Is there a gap in a weighted Fredkin chain?

Each site of an infinite chain has the states |u⟩, |d⟩, and H = Σhᵢ, where hᵢ acts on 3 consecutive sites as P₁ + 2P₂ + P₃, with orthogonal projectors on
P₁: 2|udu⟩ − |uud⟩
P₂: 2|dud⟩ − 3|udd⟩
P₃: the span of |duu⟩, |ddu⟩
Bound Δ, the infimum of the positive spectrum over all finite defects and domain walls between zero-energy states.

All bounds are rounded outwards (lower ones down, upper ones up). The percentage width comes from the printed bounds, as does the percentage after “at least”, which is rounded down.

The moves conserve the count N(d). Up to period 3, the repeating patterns on which no term acts are u and d.

Upper bounds. H maps a finite defect in such patterns only to other shapes and positions of it, and any positive level among these is at least Δ (z is the Bloch phase per step, tried at ±1). A search of hundreds of defects for low levels gave these examples:
- …uuu d uuu… only hops, in steps of 1. On it 5H = 10 − 2z − 2z⁻¹. At z = 1 this is 6/5.
- …ddd u ddd… only hops, in steps of 1. On it 13H = 39 − 12z − 12z⁻¹. At z = 1 this is 15/13.
- …uuu dudddddu ddd… reaches more than 1000 shapes. Keeping 3, 10, 40, 200, 1000 of them, always adding the narrowest neighbour (widths up to 8, 8, 8, 9, 11), and minimizing ⟨H²⟩/⟨H⟩, which ignores zero modes, gives Δ ≤ 3.89, 0.712, 0.66999, 0.66987, 0.66987.

On 4 sites, h₁+h₂ splits the strings on which it acts into connected classes:
uuud uudu uduu: [[1,−2,0], [−2,5,−2], [0,−2,9]]/5, characteristic polynomial (x − 1)(25x² − 50x + 1), eigenvalues (5 − 2√6)/5, 1, (5 + 2√6)/5
uudd udud: [[103,−86], [−86,92]]/65, characteristic polynomial 65x² − 195x + 32, eigenvalues 0.174, 2.83
uddu duud dudu: [[155,0,−60], [0,78,−26], [−60,−26,92]]/65, characteristic polynomial 65x³ − 325x² + 450x − 172, eigenvalues 0.641, 1.39, 2.97
uddd dudd ddud: [[18,−12,0], [−12,26,−12], [0,−12,21]]/13, characteristic polynomial 169x³ − 845x² + 1104x − 324, eigenvalues 0.414, 1.50, 3.08
duuu (and 1 more with this spectrum): 1
dduu: 2

On 5 sites, h₁+h₂+h₃ has these lowest classes:
uuuud uuudu uuduu uduuu: [[1,−2,0,0], [−2,5,−2,0], [0,−2,10,−2], [0,0,−2,9]]/5, characteristic polynomial (x − 1)(25x³ − 100x² + 97x − 2), eigenvalues 0.0211, 1, 1.59, 2.39
uuudd uudud uuddu uduud ududu: [[103,−86,0,0,0], [−86,105,0,−26,0], [0,0,168,0,−86], [0,−26,0,130,−26], [0,0,−86,−26,144]]/65, eigenvalues 0.228, 0.979, 2.01, 3.00, …
uuddd ududd uddud duudd dudud: [[103,−86,0,0,0], [−86,182,−60,0,0], [0,−60,195,0,−60], [0,0,0,168,−86], [0,0,−60,−86,132]]/65, eigenvalues 0.503, 0.837, 2.58, 3.66, …
udduu duuud duudu duduu: [[220,0,0,−60], [0,78,−26,0], [0,−26,130,−26], [−60,0,−26,157]]/65, characteristic polynomial 325x⁴ − 2925x³ + 9088x² − 11600x + 5120, eigenvalues 1.01, 1.68, 2.35, 3.97
udddd duddd ddudd dddud: [[18,−12,0,0], [−12,26,−12,0], [0,−12,39,−12], [0,0,−12,21]]/13, characteristic polynomial 169x⁴ − 1352x³ + 3495x² − 3348x + 972, eigenvalues 0.518, 1.20, 2.37, 3.91
duuuu (and 1 more with this spectrum): 1

A short certificate, checked exactly, is M = 0.34{h₁,h₂} + 0.43{h₂,h₃} + 0.23{h₃,h₄} + 0.7{h₁,h₃} + 0.3{h₂,h₄} + {h₁,h₄} + ΣᵢΣ_P aᵢ(P) g(P) Pᵢ ≥ 0, where h = Σg(P) P:
projector | g | a₁, a₂, a₃, a₄ | g − Σa
P₁ | 1 | −0.6, 0.25, 0.75, 0.11 | 0.49
P₂ | 2 | 0.24, 0.67, 0.43, 0.17 | 0.49
P₃ | 1 | 0.01, 0.3, 0.15, 0.05 | 0.49
The anticommutators have total weight 1 at each distance up to 3, as in H², and farther terms commute and have products ≥ 0. So the translates of M add up to at most H² − 0.49H, and Δ ≥ 0.49.

Lower bounds. Let εₘ be the least nonzero level of m consecutive terms with open ends. Terms more than 2 apart commute, so their products are ≥ 0, and ‖h‖ ≤ 2. Squaring the block and adding its translates, as Knabe did, then gives Δ ≥ (mεₘ − 2² × 2)/(m − 2), which no length below makes positive. More flexibly, a semidefinite program makes Σᵢⱼhᵢhⱼ/(m − |i − j|) − γΣhᵢ/m + Y⊗1 − 1⊗Y ≥ 0 on the block, where Y acts on the excited states of m − 1 terms, within each class of strings that they connect. Over all translates Y cancels and only distant products are missing, so H² ≥ γH and Δ ≥ γ.
m | largest matrix | εₘ ≥ | in the class of | unknowns in Y | γ | seconds
3 | 5 | 0.0210 | uuuud | 24 | 0.409 | 0.06
4 | 9 | 0.0211 | uuuuud | 74 | 0.648 | 0.09
5 | 14 | 0.0211 | uuuuuud | 230 | 0.6631 | 0.2
6 | 28 | 0.0211 | uuuuuuud | 762 | 0.66905 | 0.5
7 | 48 | 0.0211 | uuuuuuuud | 2576 | 0.66975 | 4
8 | 90 | 0.0211 | uuuuuuuuud | – | not run | 0.1
9 | 165 | 0.0211 | uuuuuuuuuud | – | not run | 0.2

What mattered at m = 6. Each version of that inequality is limited by a worst block state (uncertified), whose products at distance 0, 1, … add up to about the best γ, in units of its energy. With Y = 0 it has ≈0, ≈0, <1, 2, 55, 43% of its energy on successive terms, whereas Y forces equal shares.
version | % of its energy in the leading parts of h | products by distance | γ
Y = 0 | P₁: 64, P₃: 36 | 1.000, −1.265, 0.114, ≈0, ≈0, ≈0 | none
no products beyond distance 2 | P₂: 83, P₁: 9, P₃: 8 | 1.829, −1.471, 0.140 | 0.497
full | P₂: 85, P₃: 9, P₁: 6 | 1.846, −1.498, 0.179, 0.127, 0.010, 0.005 | 0.66905

So 0.66975 ≤ Δ ≤ 0.66987, a width of 0.018% of the upper bound. The level ε₉ ≤ 0.0212, with ≈0, ≈0, ≈0, ≈0, ≈0, <1, 2, 54, 44% of its energy on successive terms, lies at least 96% below Δ: the ends put it inside the bulk gap.